Casimir inequalities for the spin-(3/2, ½) Heisenberg dimerized J₁–J₂ chain

Each cell n ∈ ℤ has spins aₙ and bₙ of lengths 3/2 and ½ (ħ = 1), and

H = Σₙ [4 aₙ·bₙ + 6 bₙ·aₙ₊₁ + aₙ·aₙ₊₁ + bₙ·bₙ₊₁].

Bound the ground-state energy per cell, e, in exact rationals by adding angular momenta.

Bounds and percentage ranges are rounded outwards (lower ends down, upper ends up), but a fraction's decimal after ≈ is rounded to the nearest. The gap and percentages come from the printed bounds.

Averaged over n, let x = ⟨aₙ·bₙ⟩, y = ⟨bₙ·aₙ₊₁⟩, z = ⟨aₙ·aₙ₊₁⟩ and u = ⟨bₙ·bₙ₊₁⟩, so that e = 4x + 6y + z + u. A block here is two groups of spins, with one coupling inside each and one between them. The pairs in a group of total length A add up to [A(A + 1) − Σs(s + 1)]/2, and groups of lengths A ≥ B have a scalar product in [−B(A + 1), AB]. A block's lowest level is a linear inequality on the means, and a linear program combines these.

Single bonds give x ≥ −5/4, y ≥ −5/4, z ≥ −15/4 and u ≥ −3/4, so e ≥ −5 − 15/2 − 15/4 − 3/4 = −17.

Blocks of three spins:
- (a₁ + b₁ + a₂)² ≥ 3/4 (spin ½ or more) puts its three pairs' sum at or above (3/4 − 2×15/4 − 3/4)/2, so x + y + z ≥ −15/4 (the last optimum had −25/4).
- With a₁ + a₂ of length 0, 1, 2 or 3, 4 b₁·(a₁ + a₂) + a₁·a₂ is at least 0 − 15/4 = −15/4, −4 − 11/4 = −27/4, −6 − 3/4 = −27/4 or −8 + 9/4 = −23/4, so 4x + 4y + z ≥ −27/4 (was −55/4).
- With a₂ + b₂ of length 1 or 2, 4 b₁·(a₂ + b₂) + a₂·b₂ is at least −4 − 5/4 = −21/4 or −6 + 3/4 = −21/4, so x + 4y + 4u ≥ −21/4 (was −37/4).
Then e = (1/12)(x + y + z) + (11/12)(4x + 4y + z) + (1/4)(x + 4y + 4u) + (5/4)y ≥ −5/16 − 99/16 − 21/16 − 25/16 = −75/8 = −9.375. An optimal point is x = 1/4, y = −5/4, z = −11/4, u = −1/8.

Blocks of four spins:
- With a₂ + b₂ of length 1 or 2, 2 (b₁ + a₃)·(a₂ + b₂) + 3 a₂·b₂ is at least −6 − 15/4 = −39/4 or −12 + 9/4 = −39/4, so 3x + 4y + 2z + 2u ≥ −39/4 (was −10).
Then e = (10/11)(4x + 4y + z) + (1/22)(3x + 4y + 2z + 2u) + (5/22)(x + 4y + 4u) + (14/11)y ≥ −135/22 − 39/88 − 105/88 − 35/22 = −103/11 ≈ −9.3636. An optimal point is x = 9/44, y = −5/4, z = −113/44, u = −5/44. Such blocks of five or six gain nothing in x, y, z and u alone.

Bring in the uncoupled p = ⟨bₙ·aₙ₊₂⟩, which must cancel in the end:
- With b₁ + a₂ + a₃ of length ½, 3/2, 5/2 or 7/2, 3 b₂·(b₁ + a₂ + a₃) + b₁·a₂ + b₁·a₃ + a₂·a₃ is at least −9/4 − 15/4 = −6, −15/4 − 9/4 = −6, −21/4 + 1/4 = −5 or −27/4 + 15/4 = −3, so 3x + 4y + z + 3u + p ≥ −6.
- With b₁ + a₂ + a₃ of length ½, 3/2, 5/2 or 7/2, 5 b₂·(b₁ + a₂ + a₃) + b₁·a₂ + b₁·a₃ + a₂·a₃ is at least −15/4 − 15/4 = −15/2, −25/4 − 9/4 = −17/2, −35/4 + 1/4 = −17/2 or −45/4 + 15/4 = −15/2, so 5x + 6y + z + 5u + p ≥ −17/2.
- With b₂ + a₃ of length 1 or 2, −4 b₁·(b₂ + a₃) + b₂·a₃ is at least −2 − 5/4 = −13/4 or −4 + 3/4 = −13/4, so y − 4u − 4p ≥ −13/4.
Then e = (2/3)(4x + 4y + z) + (1/6)(3x + 4y + z + 3u + p) + (1/6)(5x + 6y + z + 5u + p) + (19/12)y + (1/12)(y − 4u − 4p) ≥ −9/2 − 1 − 17/12 − 95/48 − 13/48 = −55/6 ≈ −9.1667. An optimal point is x = −1/12, y = −5/4, z = −17/12, u = 1/12, p = 5/12.

All two-group blocks of up to six among seven consecutive spins (ordered a₁, b₁, a₂, …), with 12 unknowns, stay at −55/6. The uncoupled p was picked with hindsight, by trying subsets of the means in this program's certificate.

From above, take products of blocks in which two groups at full length are coupled to their least total spin. The projection theorem gives the moments, and a bond between blocks has their product. Periods of 1, 2, 3 and 4 cells were searched.
- Single spins, repeated every cell: point a₁ up and b₁ down. Then x = −3/4, y = −3/4, z = 9/4 and u = 1/4, so e ≤ −5.
- Pairs, repeated every two cells: couple a₂ with b₁ to total spin 1, pointing down, so that ⟨b₁·a₂⟩ = −5/4, ⟨aᶻ₂⟩ = −5/4 and ⟨bᶻ₁⟩ = 1/4; likewise a₃ with b₂, pointing up. Then x = 5/16, y = −5/4, z = −25/16 and u = −1/16, so e ≤ −63/8 = −7.875.
- Up to four spins: nothing lower was found.

Numerically, locally translation-invariant density matrices on 8 spins certify e ≥ −8.421 (2 s for the best cluster tried), and a matrix-product state of bond dimension 32 certifies e ≤ −8.399 (0.7 s). The gap between the rational bounds −55/6 and −63/8 is 1.29, about 15% of |e| ≈ 8.399. By the numerical bounds, the rational lower bound's own error is 57 to 60% of that gap.

The matrix-product state has x = −0.0944, y = −1.1215, z = −1.2899, u = −0.0031 and p = 0.3300 (uncertified). Its excess over −55/6 is the sum of each inequality's slack times its multiplier:

inequality | slack | multiplier | product
4x + 4y + z ≥ −27/4 | 0.5965 | 2/3 | 0.3977
3x + 4y + z + 3u + p ≥ −6 | 0.2616 | 1/6 | 0.0436
5x + 6y + z + 5u + p ≥ −17/2 | 0.3236 | 1/6 | 0.0539
y ≥ −5/4 | 0.1285 | 19/12 | 0.2035
y − 4u − 4p ≥ −13/4 | 0.8209 | 1/12 | 0.0684

These products, from the rounded means, add up to 0.7671.